Freezing one spin at a time: a lower bound for the dication of o-xylylene in the Hubbard model

The neutral parent is C₈H₈, with the SMILES C=C1C=CC=CC1=C. Its eight carbons, numbered in that order, have one π orbital each, and the eight bonds are 1–2–…–8 and 2–7. The Hamiltonian is H = −Σ tᵢⱼhᵢⱼ + U Σ nᵢ↑nᵢ↓, where hᵢⱼ = Σσ (c†ᵢσ cⱼσ + h.c.) hops along a bond. The hopping tᵢⱼ is 0.9 on 2–3, 2–7, 4–5 and 6–7, and 1.1 on the other bonds, with U = 1.

We bound E₀, the lowest energy of this finite lattice model with six π electrons, from below using only 8×8 matrices.

Bounds are rounded outwards (lower ones down, upper ones up), unless marked “about”. Gaps and percentages come from the printed numbers.

The Hückel levels are ±2.149, ±1.315, ±1.249 and ±0.415, so six free electrons close a shell below a gap of 0.834. Minimizing the one-body part and the interaction separately gives about −9.43. From above, the best determinant found gives −8.2571 and a Lanczos vector of spin 0 over 3136 determinants gives E₀ ≤ −8.3694, a correlation energy of 0.1123.

Every multiplet has a state with three electrons of each spin. Write H = H↑ + H↓, where H↑ has the up spins' one-body terms and half of the interaction. The down electrons don't move in H↑ (a Falicov–Kimball model), so its minimum is found by freezing them on three atoms, raising those by 0.5, and filling the lowest three levels. H↓ has the same minimum. There are 56 patterns, in 28 symmetry classes, and all were bounded in interval arithmetic in <0.01 s. These are the lowest eight and the highest two. A bond is cut if just one of its ends holds a frozen electron.

frozen on | equivalent patterns | bonds cut | moving electrons there | energy ≥
{1, 3, 8} | 2 | 4 | 0.66 | −4.3369
{1, 4, 8} | 2 | 4 | 0.66 | −4.3284
{1, 2, 8} | 2 | 3 | 0.70 | −4.3068
{1, 3, 6} | 2 | 5 | 0.78 | −4.2687
{1, 4, 6} | 2 | 5 | 0.78 | −4.2609
{1, 3, 4} | 2 | 3 | 0.80 | −4.2545
{1, 5, 6} | 2 | 3 | 0.84 | −4.2422
{1, 3, 5} | 2 | 5 | 0.85 | −4.2418
{2, 3, 7} | 2 | 4 | 1.10 | −4.1097
{2, 4, 7} | 2 | 6 | 1.11 | −4.1007

With {1, 3, 8} frozen, the filled levels are −2.048, −1.238 and −1.051, and the next is −0.116. Before rounding, the filled levels add up to the table's first energy, so E₀ ≥ 2×(−4.3369) = −8.6738. That closes 71% of the distance from −9.43 to the upper bound and leaves 271% of the correlation energy.

Nothing yet makes the frozen and the moving electrons share one density, as the two spins do at Sᶻ = 0 in any multiplet. Adding Σ wᵢ(nᵢ↑ − nᵢ↓) to H↑ and subtracting it from H↓ leaves H unchanged, and keeps the halves mirror images. A moving electron now pays wᵢ and a frozen one −wᵢ. The table gives mean densities per spin and atom for the pattern above, each rounded on its own, and tuned values of w, with w₁ = 0.

equivalent atoms | frozen | moving | trial state | w
1, 8 | 1 | 0.17 | 0.28 | 0
2, 7 | 0 | 0.50 | 0.44 | 0.11
3, 6 | 1/2 | 0.38 | 0.37 | 0.06
4, 5 | 0 | 0.46 | 0.41 | 0.08

lowest patterns now | bonds cut | filled levels' sum ≥ | Σw over the pattern | energy ≥
{1, 2, 4} | 4 | −4.0144 | 0.19 | −4.2044
{2, 4, 7} | 6 | −3.9022 | 0.3 | −4.2022
{1, 2, 7} | 3 | −3.9782 | 0.22 | −4.1982
{3, 4, 6} | 4 | −3.9981 | 0.2 | −4.1981
{1, 4, 7} | 6 | −4.0076 | 0.19 | −4.1976
{2, 4, 6} | 7 | −3.9458 | 0.25 | −4.1958

So E₀ ≥ 2×(−4.2044) = −8.4088, and the gap shrinks by 87%, to 35% of the correlation energy. For other U and electron numbers N the same steps give:

U | N | a lowest pattern at w = 0 | bonds cut | E₀ ≥ | with tuned w | E₀ ≤ (determinant)
−4 | 6 | {2, 4, 6} | 7 | −16.799 | −16.653 | −15.287
0.5 | 6 | {1, 3, 8} | 4 | −9.025 | −8.882 | −8.838
2 | 6 | {1, 3, 8} | 4 | −8.097 | −7.682 | −7.104
4 | 6 | {1, 4, 8} | 4 | −7.305 | −6.830 | −5.241
8 | 6 | {1, 4, 8} | 4 | −6.524 | −6.098 | −3.935
16 | 6 | {1, 2, 8} | 3 | −6.039 | −5.767 | −3.534
1 | 4 | {1, 6} | 3 | −6.738 | −6.629 | −6.458
1 | 8 | {1, 3, 5, 7} | 8 | −8.521 | −8.521 | −8.255